From D towards DQG, one inequality at a time: HPN with P–H at 2.1 Å, (7e, 7o)

The model geometry is Cs, with these bond lengths in Å: P–N 1.57; P–H 1.46. Angle: H–P–N 100°. From there P–H is set to 2.1 Å, the pieces moving rigidly. H is the Coulomb Hamiltonian of 7 electrons in the 7 natural orbitals of a ²A′ CASSCF/cc-pVDZ solution, with 8 inner orbitals (7 a′, 1 a″) kept full. This finite model is defined by its integrals in double precision, and its lower bounds say nothing about the continuum.

Orbitals (Cs labels; main atomic weights):
1 (a′): σ(P–N); N 2p 59%, P 3p 35%
2 (a″): π(P–N); N 2p 53%, P 3p 46%
3 (a′): in-plane π(P–N); P 3p 47%, N 2p 41%
4 (a′): nonbonding; H 1s 72%, N 2p 24%
5 (a′): in-plane π*(P–N); P 3p 51%, N 2p 34%
6 (a″): π*(P–N); P 3p 52%, N 2p 47%
7 (a′): σ*(P–N); P 3p 45%, N 2p 24%

The determinant Φ with occupations |2221000⟩ and unpaired spins up lies at −395.6069 hartree. E is H's lowest doublet eigenvalue, in millihartree (mEh) from there, and −E will be called the correlation energy. Starting from the D lower bound, how much does each short violated inequality of type Q or G buy?

Energy bounds are rounded outwards (lower ones down, upper ones up). The gaps and percentages that follow come from the printed numbers.

⟨H⟩ is linear in the one- and two-electron density matrices (the moments), so its minimum under conditions that every state obeys is a lower bound, here certified in interval arithmetic. The minimizing moments are called the optimum. With annihilators a, occupations n = a†a and their total N, ⟨B†B⟩ ≥ 0 for any linear combination B of monomials aa (D), a†a† (Q) or a†a (G). With S_z = S = 1/2, the sum rules are ⟨X(N↑ − 4)⟩ = ⟨X(N↓ − 3)⟩ = ⟨XS₊⟩ = 0 for X = 1 or a†a.

Full CI (404 ²A′ functions) gives a state Ψ with the leading weights |2221000⟩ 0.863, |2211100⟩ 0.036, |2021020⟩ 0.027, |2111110⟩ 0.016, |2201200⟩ 0.015, |1121011⟩ 0.0094 and occupations 1.967, 1.897, 1.892, 1.002, 0.106, 0.103, 0.033. Ψ proves E ≤ −152.82 and is numerically exact, so a lower bound's gap to that is its own slack. D gives E ≥ −2743.4, a gap of 1695% of the correlation energy, and DQG gives E ≥ −161.95 (6.0%, in 0.5 s). Each step below finds a few monomials that expose a violation in the last optimum, imposes the condition on all their combinations (a small block of its matrix), and minimizes again. Progress is given as a share of the way from D to DQG. Moments are uncertified, and those of the D optimum include the occupations 2.893, 0.001, 1.145, 2.354, 0.035, 0.001, 0.572.

Step 1. The optimum violates G on orbitals 1 [σ(P–N)] and 4 [nonbonding]. For B = a†₁↑a₄↓, B†B = (1−n₁↑)n₄↓ = n₄↓ − n₁↑n₄↓ has the mean 0.001 in Ψ, but −2.323 in that optimum. Then E ≥ −2427.4, up by 316.0, and 12% of the way.

Step 2. The optimum violates G on orbitals 1 [σ(P–N)] and 4 [nonbonding]. For B = a†₄↑a₁↓, B†B = n₁↓(1−n₄↑) = n₁↓ − n₁↓n₄↑ has the mean 0.032 in Ψ, but −1.748 in that optimum. Then E ≥ −2309.3, up by 118.1, and 17% of the way.

Step 3. The optimum violates G on orbitals 1 [σ(P–N)] and 3 [in-plane π(P–N)]. For B = a†₃↑a₁↓, B†B = n₁↓(1−n₃↑) = n₁↓ − n₁↓n₃↑ has the mean 0.034 in Ψ, but −2.271 in that optimum. Then E ≥ −2153.5, up by 155.8, and 23% of the way.

Step 4. The optimum violates G on orbitals 1 [σ(P–N)] and 3 [in-plane π(P–N)]. For B = a†₁↑a₃↓, B†B = (1−n₁↑)n₃↓ = n₃↓ − n₁↑n₃↓ has the mean 0.011 in Ψ, but −1.522 in that optimum. Then E ≥ −2091.9, up by 61.6, and 25% of the way.

Step 5. The optimum violates G on orbitals 1 [σ(P–N)], 3 [in-plane π(P–N)] and 4 [nonbonding]. Take B₁ = a†₃↑a₄↑ and B₂ = a†₁↑a₄↑.
rounded mean of | Ψ | after step 4
B₁†B₁ = (1−n₃↑)n₄↑ = n₄↑ − n₃↑n₄↑ | 0.038 | 0.231
B₂†B₂ = (1−n₁↑)n₄↑ = n₄↑ − n₁↑n₄↑ | 0.015 | −0.190
B₁†B₂ = −n₄↑a†₁↑a₃↑ | −0.001 | −0.939
The last column's −0.190 for B₂ is already impossible, and the cross term makes it worse. For B = B₁ + B₂, ⟨B†B⟩ = 0.231 − 0.190 − 2×0.939 = −1.837, against 0.051 in Ψ. Then E ≥ −2076.4, up by 15.5, and 26% of the way.

Step 6. The optimum violates G on orbitals 1 [σ(P–N)], 3 [in-plane π(P–N)] and 4 [nonbonding]. Take B₁ = a†₄↑a₁↑ and B₂ = a†₃↑a₁↑.
rounded mean of | Ψ | after step 5
B₁†B₁ = n₁↑(1−n₄↑) = n₁↑ − n₁↑n₄↑ | 0.032 | −0.117
B₂†B₂ = n₁↑(1−n₃↑) = n₁↑ − n₁↑n₃↑ | 0.036 | −0.260
B₁†B₂ = −n₁↑a†₃↑a₄↑ | −0.015 | −0.832
The last column's −0.260 for B₂ is already impossible, and the cross term makes it worse. For B = B₁ + B₂, ⟨B†B⟩ = −0.117 − 0.260 − 2×0.832 = −2.041, against 0.038 in Ψ. Then E ≥ −2063.7, up by 12.7, and 26% of the way.

Step 7. The optimum violates G on orbitals 1 [σ(P–N)], 3 [in-plane π(P–N)] and 4 [nonbonding]. Take B₁ = a†₃↑a₁↓ and B₂ = a†₄↑a₁↓.
rounded mean of | Ψ | after step 6
B₁†B₁ = n₁↓(1−n₃↑) = n₁↓ − n₁↓n₃↑ | 0.034 | 0.000
B₂†B₂ = n₁↓(1−n₄↑) = n₁↓ − n₁↓n₄↑ | 0.032 | 0.000
B₁†B₂ = −n₁↓a†₄↑a₃↑ | −0.014 | −1.009
In the last column B₁ has a mean square of about zero, which by Cauchy–Schwarz leaves no room for such a cross term. For B = B₁ + B₂, ⟨B†B⟩ = 0.000 + 0.000 − 2×1.009 = −2.018, against 0.038 in Ψ. Then E ≥ −1976.5, up by 87.2, and 30% of the way.

Step 8. The optimum violates G on orbitals 1 [σ(P–N)], 3 [in-plane π(P–N)] and 4 [nonbonding]. Take B₁ = a†₃↓a₁↑ and B₂ = a†₄↓a₁↑.
rounded mean of | Ψ | after step 7
B₁†B₁ = n₁↑(1−n₃↓) = n₁↑ − n₁↑n₃↓ | 0.065 | −0.182
B₂†B₂ = n₁↑(1−n₄↓) = n₁↑ − n₁↑n₄↓ | 0.950 | −0.378
B₁†B₂ = −n₁↑a†₄↓a₃↓ | 0.016 | −1.015
The last column's −0.378 for B₂ is already impossible, and the cross term makes it worse. For B = B₁ + B₂, ⟨B†B⟩ = −0.182 − 0.378 − 2×1.015 = −2.590, against 1.047 in Ψ. Then E ≥ −1900.2, up by 76.3, and 33% of the way.

Step 9. The optimum violates G on orbitals 1 [σ(P–N)] and 2 [π(P–N)]. For B = a†₁↑a₂↑, B†B = (1−n₁↑)n₂↑ = n₂↑ − n₁↑n₂↑ has the mean 0.013 in Ψ, but −0.785 in that optimum. Then E ≥ −1884.4, up by 15.8, and 33% of the way.

Step 10. The optimum violates G on orbitals 1 [σ(P–N)], 2 [π(P–N)] and 4 [nonbonding]. Take B₁ = a†₁↑a₂↑ and B₂ = a†₄↑a₂↑.
rounded mean of | Ψ | after step 9
B₁†B₁ = (1−n₁↑)n₂↑ = n₂↑ − n₁↑n₂↑ | 0.013 | 0.000
B₂†B₂ = n₂↑(1−n₄↑) = n₂↑ − n₂↑n₄↑ | 0.031 | −0.005
B₁†B₂ = −n₂↑a†₄↑a₁↑ | 0.001 | −0.787
The last column's −0.005 for B₂ is already impossible, and the cross term makes it worse. For B = B₁ + B₂, ⟨B†B⟩ = 0.000 − 0.005 − 2×0.787 = −1.579, against 0.046 in Ψ. Then E ≥ −1877.5, up by 6.9, and 34% of the way.

Some later steps, taken in the same way:
step | type | the block's lowest eigenvalue | E ≥ | of the way | gap over −E
15 | G | −0.59 | −1793.6 | 37% | 1074%
20 | G | −0.49 | −1745.8 | 39% | 1042%
30 | G | −0.41 | −1633.2 | 43% | 969%
40 | Q | −0.27 | −1594.5 | 45% | 943%

At step 10, withdrawing the block of step 1, 2, 3, 4, 5, 6, 7, 8, 9 or 10 would cost under 0.1, under 0.1, under 0.1, under 0.1, 11.5, 34.1, 94.0, 96.0, under 0.1 or 6.9 mEh. After step 40, the whole matrices still have an eigenvalue of −0.67 in Q and −3.0 in G.